Onsager's lower bound for Mo³⁴⁺

Mo³⁴⁺ (oxygen-like molybdenum) has 8 electrons and a fixed nucleus, with H = Σᵢ(−½∇ᵢ² − 42/rᵢ) + W (continuum, nonrelativistic, atomic units), where W sums 1/rᵢⱼ over 28 pairs. Bound its lowest energy E by replacing W with a one-electron potential.

Bounds are rounded outwards (lower ones down, upper ones up). Gaps and percentages come from the printed numbers.

The Hartree–Fock determinant 1s² 2s² 2p⁴ ³P gives E ≤ −2856.9. Its repulsion, 222.3, is a spherical Hartree energy of 278.9 less X = 56.6 for exchange and self-interaction. Dropping W leaves hydrogenic shells with 2 and 6 electrons, so E ≥ −42²(2/2 + 6/8) = −3087.0.

Smear each electron into a unit cloud ∝ exp(−|x − xᵢ|²/s²). By Newton's theorem two clouds repel by at most 1/rᵢⱼ, and the 8 clouds minus any screening charge σ have positive Coulomb energy, a square that we drop. If σ is a sum of Gaussians with charges q and radii a,

W ≥ Σᵢu(rᵢ) − D,  u(r) = Σq erf(r/√(a² + s²))/r − 1/(√(2π)s),  D = ΣΣqq′/√(π(a² + a′²)).

The electrons are now independent, so E is at least the sum of the 8 lowest levels of −½∇² − 42/r + u, less D. One Gaussian, with q = 7.52, a = 0.1 and s = 0.054, makes u = 7.52 erf(r/√0.012916)/r − 1/(0.054√(2π)) and D = 7.52²/(0.1√(2π)) ≤ 225.61. Sturm counts bound the levels from below, per electron: 1s² −817.74, 2s² −179.08, 2p⁴ −173.88, so E ≥ −2689.16 − 225.61 ≥ −2914.8.

Mean radii run from 0.036 to 0.15, so let each electron take, at each r, the allowed s that makes u largest. Each row refits the parameters (the first four rows start from the later ones), and its gap is measured from −2856.9.

Gaussians in σ | total charge | allowed widths | E ≥ | gap | gap/X | seconds
1 | 7.52 | 0.054 | −2914.8 | 57.9 | 1.02 | 1
3 | 7.99 | 0.052 | −2913.5 | 56.6 | 1.00 | 0.7
3 | 8.01 | 0.035, 0.071 | −2905.6 | 48.7 | 0.860 | 1
3 | 7.99 | 0.031, 0.053, 0.087 | −2903.5 | 46.6 | 0.823 | 0.9
1 | 7.31 | all | −2906.5 | 49.6 | 0.876 | 0.6
2 | 7.83 | all | −2901.5 | 44.6 | 0.788 | 0.8
3 | 7.96 | all | −2901.4 | 44.5 | 0.786 | 2

Of the first row's gap, more Gaussians alone remove 2.2%, free widths alone 14%, and both 23%.

With the single width 0.052, (q, a) = (1.25, 0.054), (2.43, 0.097), (4.31, 0.14) gives D ≤ 229.54 and, per electron, the lower bounds 1s² −816.81, 2s² −178.42, 2p⁴ −173.37, so E ≥ −2683.94 − 229.54 ≥ −2913.5.

The last row's (q, a) = (1.5, 0.035), (2.65, 0.087), (3.81, 0.16) gives D ≤ 243.81 (the unrounded sum of self-energies near 25.6, 32.2, 36.2 and cross terms near 47.8, 39.4, 62.6). At a few radii, with one term for each Gaussian and the smeared electron's self-energy last, adding the terms as rounded:

r | best s | u(r) | screened charge 42 − ru
0.02 | 0.027 | 35.8 + 32.3 + 26.4 − 14.8 = 79.7 | 40.4
0.05 | 0.036 | 25.2 + 29.0 + 25.4 − 11.1 = 68.5 | 38.6
0.1 | 0.056 | 14.5 + 22.0 + 22.7 − 7.1 = 52.1 | 36.8
0.2 | 0.10 | 7.4 + 12.8 + 16.5 − 4.0 = 32.7 | 35.5

Its lowest levels, beside those of the bare nucleus:

subshell | electrons | −42²/2n² | level ≥ | running sum
1s | 2 | −882 | −808.19 | −1616.38
2s | 2 | −221 | −176.83 | −1970.04
2p | 4 | −221 | −171.88 | −2657.56

So E ≥ −2657.56 − 243.81 ≥ −2901.4, and the gap of 44.5 is 1.6% of the upper bound's size and 20% of the repulsion. Deleting each Gaussian in turn, without refitting, costs 21, 32 and 36.

Evaluating each step in the determinant splits the gap (uncertified):

source | first row | last row
smearing | 32.74 | 21.84
square: clouds about their spherical mean | 23.40 | 22.28
square: that mean minus σ | 1.31 | 0.02
the rest: orbital relaxation, mesh and rounding | 0.45 | 0.36

The hole energy, u minus the potential of σ, stands in for exchange. Per electron:

orbital | ⟨r⟩ | s there | exchange | hole energy | ratio
1s | 0.036 | 0.031 | −14.0 | −20.6 | 1.5
2s | 0.15 | 0.077 | −4.54 | −8.38 | 1.8
2p | 0.13 | 0.069 | −4.89 | −9.58 | 2.0

Summed over the determinant's electrons, hole energies overshoot exchange by 13 and 26 in shells n = 1 and 2. The gap is 26% of the 2p orbital's binding energy, 169.